The magnetization curve of the spin-1 Heisenberg J₁–J₂ chain with single-ion anisotropy and biquadratic exchange

Each site n ∈ ℤ has a spin Sₙ of length 1 (ħ = 1), and

H = H₀ − h Sᶻ_total, with H₀ = Σₙ [Sₙ·Sₙ₊₁ + Sₙ·Sₙ₊₂ + 0.5 (Sᶻₙ)² − (Sₙ·Sₙ₊₁)²].

Bound M, the ground state's Sᶻ per site, for h ≥ 0.

Bounds on energies, M and h are rounded outwards (lower ones down, upper ones up). Widths come from the printed bounds.

Let e(h) be the ground-state energy per site. At h = 1.8, the translates of

K = 0.5 S₁·S₂ + 0.5 S₂·S₃ + S₁·S₃ + (1/6) (Sᶻ₁)² + (1/6) (Sᶻ₂)² + (1/6) (Sᶻ₃)² − 0.5 (S₁·S₂)² − 0.5 (S₂·S₃)² − 0.6 Sᶻ₁ − 0.6 Sᶻ₂ − 0.6 Sᶻ₃

add up to H. The lowest sectors of K begin at −2.970 for total Sᶻ = −1 (6 states), −3.872 for 0 (7), −(53 + 20√13)/30 ≈ −4.1704 for 1 (6) and −71/30 ≈ −2.367 for 2 (3). So e(1.8) ≥ −4.171.

Below, L ≤ e comes in the same way from clusters of up to five spins, with the best added operator that cancels between translates. These are separate certificates, which are not printed, and L(1.8) = −3.52 improves on the bound from K. A matrix-product state with ⟨H₀⟩ ≤ ε and magnetization m (both rounded safely) gives e ≤ U = ε − hm, rounded up. Reversing all spins shows that M ≥ 0 for h > 0. A ground state at h is a trial state at h′, so (h′ − h)M ≤ U(h) − L(h′), and the best h′ on each side gives the last column. A cluster certificate proves M = 1 for h > 7.450.

h | ε | m | U | L | proved M
0 | −3.4547 | 0 | −3.4547 | −3.514 | within ±0.037
0.6 | −3.4547 | 0 | −3.4547 | −3.514 | 0 to 0.055
1.2 | −3.4547 | 0 | −3.4547 | −3.514 | 0 to 0.11
1.8 | −3.4547 | 0 | −3.4547 | −3.52 | 0 to 0.31
2.4 | −3.0032 | 0.2334 | −3.5633 | −3.65 | 0.07 to 0.38
3 | −2.8193 | 0.3022 | −3.7259 | −3.824 | 0.17 to 0.42
3.6 | −2.6759 | 0.3459 | −3.9211 | −4.018 | 0.22 to 0.46
4.2 | −2.5244 | 0.3847 | −4.1401 | −4.234 | 0.27 to 0.51
4.8 | −2.3406 | 0.4255 | −4.383 | −4.473 | 0.31 to 0.58
5.4 | −2.0985 | 0.4729 | −4.6521 | −4.741 | 0.35 to 0.64
6 | −1.7442 | 0.5349 | −4.9536 | −5.072 | 0.40 to 0.71
6.6 | −1.1789 | 0.6243 | −5.2992 | −5.432 | 0.46 to 0.83
7.2 | 0.0603 | 0.8025 | −5.7177 | −5.796 | 0.54 to 0.98
7.8 | 1.5 | 1 | −6.3 | −6.3 | 1

The trial states stay at m ≈ 0 from h = 0 to 1.8, but with U − L up to 0.0653 there, M is held only loosely. The trial state at h = 0 has, averaged over n, ⟨Sₙ·Sₙ₊₁⟩ = −0.851, ⟨Sₙ·Sₙ₊₂⟩ = −0.149, ⟨(Sᶻₙ)²⟩ = 0.421 and ⟨(Sₙ·Sₙ₊₁)²⟩ = 2.665.

At h = 1.2, the rows 0 and 1.8 give (−3.514 + 3.4547)/1.2 ≤ M ≤ (−3.4547 + 3.52)/0.6. That interval depends on the cluster as follows.

cluster | L(0) | L(1.8) | M(1.2) | width, as a part of saturation | time
S₁S₂S₃ | −3.872 | −4.171 | 0 to 1 | 100% | 0.08 s
S₁…S₄ | −3.695 | −3.695 | 0 to 0.41 | 41% | 0.1 s
up to 5 spins | −3.514 | −3.52 | 0 to 0.11 | 11% | 0.6 s

The rounded table can't prove an exactly flat plateau, but it limits how wide one can be. A state of magnetization M has ⟨H₀⟩ ≥ L + hM for every row of the first table. To be a ground state it must lie at or below every trial energy, which is possible only between the fields listed here for chosen values of M.

M | ⟨H₀⟩ ≥ | lowest h | highest h
0 | −3.514 | 0 | (−3.0032 + 3.514)/0.2334 ≤ 2.19
1/2 | −2.041 | (−2.041 + 2.5244)/(0.5 − 0.3847) ≥ 4.19 | (−1.1789 + 2.041)/(0.6243 − 0.5) ≤ 6.94